Temple's bound with a proved gap for an eight-site piece of the triangular lattice in the Hubbard model

The sites, with one orbital each, lie on a triangular grid:

 1   2       3
   4   5   6
         7
       8

The 10 nearest-neighbour bonds are 1–2, 4–5–6–7–8, 1–4, 2–4, 2–5, 3–6 and 5–7. The Hamiltonian is H = −t Σ hᵢⱼ + Σ εᵢnᵢ + U Σ nᵢ↑nᵢ↓, where hᵢⱼ = Σσ (c†ᵢσ cⱼσ + h.c.) hops along a bond. Here t = 1 and U = 2, so energies are in units of t. The site energy εᵢ is 1 on site 5, and 0 elsewhere.

With six electrons and total spin 0, this finite lattice model has 1,176 multiplets, with energies E₀ ≤ E₁ ≤ …. We bound E₀ from both sides, using only products of the Hamiltonian with vectors.

Bounds are rounded outwards: lower ones (including Temple's ρ) down, and upper ones (the mean energies) up. Differences and percentages come from the printed numbers.

Temple's inequality says that a state with mean energy m and variance σ² gives E₀ ≥ m − σ²/(ρ − m), provided that m < ρ ≤ E₁. It follows from ⟨(H − E₀)(H − ρ)⟩ ≥ 0. A Ritz value for E₁ is an upper bound, so it can't serve as ρ. But the repulsion is positive, so no level Eⱼ falls as U grows, and at U = 0 all are known. The one-electron levels are −2.67854, −1.78684, −0.61803, 0.20775, 0.82778, 1, 1.61803 and 2.42986. Listing their occupations from the lowest up, the free singlets begin:

level | occupations | energy
E₀ | 222 | −10.16682
E₁ | 2211 | −9.34104
E₂ | 22101 | −8.72101
E₃ | 221001 | −8.54879
E₄ | 2202 | −8.51526
E₅ | 2121 | −8.17223
E₆ | 2210001 | −7.93076
E₇ | 22011 | −7.89523
E₈ | 220101 | −7.72301
E₉ | 21201 | −7.55220

The free E₁ gives ρ = −9.342, but at U = 2 the best trial state has m = −8.2550849, which is above it. So start from E₉ ≥ −7.553 and raise U in steps, with the start and the steps planned from the numerical low spectrum up to the final U. Eⱼ ≥ x means that at most j levels lie below x, so finding i of them in a window under x leaves at most j − i below the window, there and at all larger U. Residuals verify each value to 10⁻⁴ (0.03 s in all, without the planning).

U | known | eigenvalues found below that | conclusion
0.15 | E₉ ≥ −7.553 | −7.5653, −7.6882, −7.7317 | E₆ ≥ −7.732
0.35 | E₆ ≥ −7.732 | −7.7506 | E₅ ≥ −7.751
0.75 | E₅ ≥ −7.751 | −7.7573, −7.7967, −7.8483 | E₂ ≥ −7.849
1.35 | E₂ ≥ −7.849 | −7.8744 | E₁ ≥ −7.875

So ρ = −7.875 is valid at U = 2, whereas such a chain from E₆ or E₈ is estimated to end near −8.24 or −8.01. The trial states are Lanczos vectors grown from the free ground singlet, which has Σ⟨nᵢ↑nᵢ↓⟩ = 0.0681 + 2×0.1084 + 2×0.2042 + 0.0406 + 2×0.2377 = 1.2093, and so m ≈ −10.16682 + 2×1.2093. The tridiagonal matrix begins with −7.75, −1.81, −0.03, 2.23, 3.21 on its diagonal and 1.56, 3.00, 4.60, 4.98 beside it. Lehmann's bound is Temple's for the vector of the same Krylov space that makes it highest. Widths are shares of the 0.508 that m gains in all.

Lanczos steps | m ≥ E₀ | σ² | ρ − m | Temple | width | Lehmann | width
0 | −7.747 | 2.42 | −0.128 | no bound | – | no bound | –
1 | −8.1307 | 0.513 | 0.2557 | −10.14 | 396% | −9.87 | 342%
2 | −8.204 | 0.223 | 0.329 | −8.89 | 135% | −8.66 | 90%
3 | −8.234 | 0.0980 | 0.359 | −8.51 | 54% | −8.40 | 33%
4 | −8.246 | 0.0405 | 0.371 | −8.36 | 22% | −8.309 | 12%
6 | −8.2536 | 0.00787 | 0.3786 | −8.275 | 4.2% | −8.265 | 2.2%
8 | −8.2549 | 0.000920 | 0.3799 | −8.2574 | 0.49% | −8.2566 | 0.33%
10 | −8.255078 | 0.0000464 | 0.380078 | −8.25521 | 0.026% | −8.255169 | 0.018%
12 | −8.2550849 | 0.0000054 | 0.3800849 | −8.255100 | 0.0030% | −8.255094 | 0.0018%

Taking E₀ ≈ −8.2550849, after three steps the upper bound is off by 0.021 and Temple's by 0.25. The inequality allows the admixed states to sit at ρ, 0.380 above E₀, while their typical excitation energy σ²/(m − E₀) is 0.0980/0.021 ≈ 4.7. The numerical E₁ ≈ −7.375 in place of ρ would narrow Temple's last bracket by a factor of 2.32. Temple's last bound is −8.255100, and Lehmann's best gives −8.255094 ≤ E₀ ≤ −8.2550849. This singlet is nondegenerate, with the next at least 0.3800849 higher.